Lower bounds from spin-reflection positivity for a triangular prism in the attractive Hubbard model

The six sites have one orbital each, and the nine bonds are 1–2–3, 4–5–6, 1–3, 1–4, 2–5, 3–6 and 4–6. The Hamiltonian is H = −t Σ hᵢⱼ + U Σ nᵢ↑nᵢ↓, where hᵢⱼ = Σσ (c†ᵢσ cⱼσ + h.c.) hops along a bond. Here t = 1 and U = −2, so energies are in units of t.

E(N) is the lowest energy of this finite lattice model with N electrons. We certify E(4) and its even neighbours.

Bounds are rounded outwards (lower ones down, upper ones up), unless marked ≈. Differences and percentages come from the printed numbers.

Every multiplet of 4 electrons has a state with two of each spin. Its amplitudes form a 15×15 matrix W, indexed by the up and down occupations a and b. H acts as L(W) = TW + WT + D∘W, where T is the one-body operator for two spinless fermions, ∘ multiplies entries and D(a, b) = −2a·b. So D is minus a Gram matrix.

Replacing a Hermitian W by |W| can't raise that term and changes no other, so some lowest state has W₀ ⪰ 0 (Lieb). If W ≻ 0 and L(W) ⪰ eW, then E(4) tr(W₀W) = tr(W₀L(W)) ≥ e tr(W₀W). This matrix form of Barta's bound needs only 15×15 factorizations for 225 amplitudes. The one-electron levels are −3, −1, 0 (twice) and 2 (twice). W = 1 has L(W) = 2T − 4, so the lowest two give e ≈ 2×(−4.000) − 4 = −12.000. The best determinant found gives −9.33333 and a converged Lanczos vector −9.72629. Errors below are measured from the latter, as shares of the correlation energy between the two, 0.39296.

The matrix exp(−βT) is a number-projected BCS state, and multiplying its entries by exp(−gD), a Gutzwiller factor, keeps it positive. With tr W² = 1 and δ = 10⁻⁷ added to the diagonal, the largest e and the Rayleigh quotient bracket E(4) (a dash is below −100):

β | g = 0 | g = 0.05 | g = 0.1 | g = 0.2 | g = 0.3
0.3 | [−10.53, −8.2] | [−10.61, −8.0] | [−10.70, −7.8] | [−10.9, −7.3] | [−11.1, −6.8]
0.5 | [−10.16, −9.18] | [−10.20, −9.06] | [−10.29, −8.91] | [−10.47, −8.5] | [−10.65, −8.0]
0.7 | [−27, −9.43] | [−10.16, −9.41] | [−10.06, −9.35] | [−10.24, −9.07] | [−10.44, −8.6]
1.5 | [–, −9.48] | [−29, −9.61] | [−13.3, −9.681] | [−9.89, −9.647] | [−10.10, −9.39]
3 | [–, −9.39] | [−35, −9.54] | [−16.5, −9.645] | [−11.4, −9.681] | [−11.9, −9.49]
10 | [–, −9.33] | [−99, −9.48] | [–, −9.59] | [–, −9.648] | [–, −9.47]

The best lower bound here, at β = 1.5 and g = 0.2, errs by 42%, and the best upper bound, at β = 3 and g = 0.2, by 12%. Lanczos vectors grown from W = 1 needn't be positive, so δ is tuned for their lower bounds.

steps | least eigenvalue of W | δ | E(4) ≥ | error | E(4) ≤ | error
4 | −0.003 | 0.1 | −10.13 | 103% | −9.403 | 82%
8 | 0.003 | 0.003 | −9.7363 | 2.5% | −9.72621 | 0.020%

After 14 Lanczos steps, W's eigenvalues begin 0.945, 0.199, 0.199, 0.115 and 0.115. With δ = 10⁻⁷ it proves −9.72630 ≤ E(4) ≤ −9.72629, in <0.01 s. Other sectors go the same way.

N | size of W | free electrons | E(N) ≥ | E(N) ≤ | E(N) − E(N − 2)
2 | 6 | −6.000 | −6.4401 | −6.4400 | –
4 | 15 | −8.000 | −9.7263 | −9.7262 | [−3.2863, −3.2861]
6 | 20 | −8.000 | −11.7646 | −11.7645 | [−2.0384, −2.0382]
8 | 15 | −8.000 | −13.6436 | −13.6435 | [−1.8791, −1.8789]

So at N = 4 the next pair costs 1.2477 to 1.2481 more than the last, against 2.000 for free electrons.